The scattering length of the potential e^(−r) + e^(−4r) in the s wave, bounded by its Born series

In the continuum in three dimensions, H = −∇² + g v(r) (ħ = 1, mass ½), with v(r) = e^(−r) + e^(−4r). At zero energy and ℓ = 0 the radial function R approaches 1 − a/r. How tightly do N Born terms confine a at g = 4 and g = −1.28, and what changes with v multiplied by e^(−r)?

Bounds are rounded outwards (lower ones down, upper ones up), as is the limit on the eigenvalues x, but coefficients in formulas go to the nearest. Percentages, except shares of μ, come from the printed numbers.

Expand r R = Σ(−g)ⁿfₙ from the free solution f₀ = r. Later orders are bounded and solve −fₙ₊₁″ = v fₙ with fₙ₊₁(0) = 0. Then a = m₀g − m₁g² + m₂g³ − …, with mₙ = fₙ₊₁(∞).

v f₀ = r e^(−r) + r e^(−4r)
f₁ = 65/32 − (2 + r)e^(−r) − (1/32 + r/16)e^(−4r)
m₀ = 65/32 = 2.03125
v f₁ = 65e^(−r)/32 − (2 + r)e^(−2r) + 65e^(−4r)/32 − (65/32 + 17r/16)e^(−5r) − (1/32 + r/16)e^(−8r)
f₂ = 670321/512000 − 65e^(−r)/32 + (3/4 + r/4)e^(−2r) − 65e^(−4r)/512 + (393/4000 + 17r/400)e^(−5r) + (3/4096 + r/1024)e^(−8r)
m₁ = 670321/512000 ≈ 1.309221
v f₂ = 670321e^(−r)/512000 − 65e^(−2r)/32 + (3/4 + r/4)e^(−3r) + 670321e^(−4r)/512000 − 1105e^(−5r)/512 + (3393/4000 + 117r/400)e^(−6r) − 65e^(−8r)/512 + (50679/512000 + 1113r/25600)e^(−9r) + (3/4096 + r/1024)e^(−12r)
f₃ = 18401483/19906560 − 670321e^(−r)/512000 + 65e^(−2r)/128 − (11/108 + r/36)e^(−3r) − 670321e^(−4r)/8192000 + 221e^(−5r)/2560 − (1261/48000 + 13r/1600)e^(−6r) + 65e^(−8r)/32768 − (166877/124416000 + 371r/691200)e^(−9r) − (11/1769472 + r/147456)e^(−12r)
m₂ = 18401483/19906560 ≈ 0.9243929
m₃ ≈ 0.6616136, m₄ ≈ 0.4747083, m₅ ≈ 0.3407672, m₆ ≈ 0.2446415

These are moments of a positive measure μ on the eigenvalues x of the Birman–Schwinger kernel K = √v (−∇²)⁻¹ √v, and a = ∫ g dμ/(1 + gx). Here Tr K = 17/16 = 1.0625 and Tr K² = 6937/12800 ≈ 0.54195, which exceeds each x², so 0 < x < 1/1.35. For g > −1.35, Jensen's inequality for dμ shows that (65g/32)/(1 + 0.644539g) is below a for repulsion and above it for attraction. For x dμ it gives a ≤ 65g/32 − (670321g²/512000)/(1 + 0.706063g). For (1 − 1.35x)dμ, whose mean is (m₁ − 1.35m₂)/(m₀ − 1.35m₁) ≈ 0.232334, it gives a ≥ 0.384356g/(1 + 0.232334g) + 1.64689g/(1 + 20g/27). With m₀m₂ − m₁² ≈ 0.16361, m₀m₃ − m₁m₂ ≈ 0.13367 and m₁m₃ − m₂² ≈ 0.011696, the two-point Gauss rule sharpens the first formula to (65g/32 + 0.350254g²)/(1 + 0.816972g + 0.0714851g²). Decimals are shown rounded, while these formulas, the Born sums and the bounds use unrounded ones. The tables use such rules for N moments, fixing nodes at the ends of the range as needed (Radau, Lobatto), and gaps are relative to a as found by direct integration.

At g = 4 the series diverges, its radius being below m₀/m₁ ≈ 1.551:
N | Born sum | lower | upper | gap
1 | 8.125 | 2.05 | 8.13 | 239%
2 | −12.82 | 2.27 | 2.84 | 22%
3 | 46.34 | 2.459 | 2.65 | 7.5%
4 | −123.0 | 2.5369 | 2.598 | 2.4%
5 | 363.1 | 2.5393 | 2.5457 | 0.25%
6 | −1033 | 2.544413 | 2.54526 | 0.033%
7 | 2975 | 2.544431 | 2.5444810 | 0.0020%
Direct integration (uncertified) gives 2.5444759, so the upper bound has 88% of the slack at N = 4.

At g = −1.28 the sector has no bound state, since 1.28 < 1.35:
N | Born sum | lower | upper | gap
1 | −2.600 | −50.2 | −2.6 | 167%
2 | −4.745 | −44.0 | −14.8 | 102%
3 | −6.684 | −41.4 | −24.8 | 58%
4 | −8.460 | −38.7 | −28.37 | 36%
5 | −10.09 | −31.2 | −28.569 | 9.2%
6 | −11.59 | −28.79 | −28.58151 | 0.73%
7 | −12.97 | −28.5869 | −28.5817993 | 0.018%
Direct integration (uncertified) gives −28.5818082, so the four-term sum misses by 70% and the Gauss rule by 0.74%.

With v multiplied by e^(−r):
v f₀ = r e^(−2r) + r e^(−5r)
f₁ = 133/500 − (1/4 + r/4)e^(−2r) − (2/125 + r/25)e^(−5r)
m₀ = 133/500 = 0.266
v f₁ = 133e^(−2r)/500 − (1/4 + r/4)e^(−4r) + 133e^(−5r)/500 − (133/500 + 29r/100)e^(−7r) − (2/125 + r/25)e^(−10r)
f₂ = 1271651/27440000 − 133e^(−2r)/2000 + (3/128 + r/64)e^(−4r) − 133e^(−5r)/12500 + (1221/171500 + 29r/4900)e^(−7r) + (3/12500 + r/2500)e^(−10r)
m₁ = 1271651/27440000 ≈ 0.04634297
m₂ ≈ 0.008894318, m₃ ≈ 0.001732433
Now Tr K = 29/100 = 0.29 and Tr K² = 39409/980000 ≈ 0.040213, so 0 < x < 1/4.9. For g > −4.9, 0.0596548g/(1 + 0.0709365g) + 0.206345g/(1 + 10g/49) ≤ a ≤ 133g/500 − 0.0463430g²/(1 + 0.191924g). At g = 4 that is 0.6403 ≤ a ≤ 0.6446, around the integrated 0.642726, a gap of 0.67% instead of 7.5%. The Gauss rule (133g/500 + 0.0129450g²)/(1 + 0.222887g + 0.00539450g²) gives a ≥ 0.642674. Numerically, the largest x is 1/5.117 instead of 1/1.393, and its share of μ 87% instead of 88%.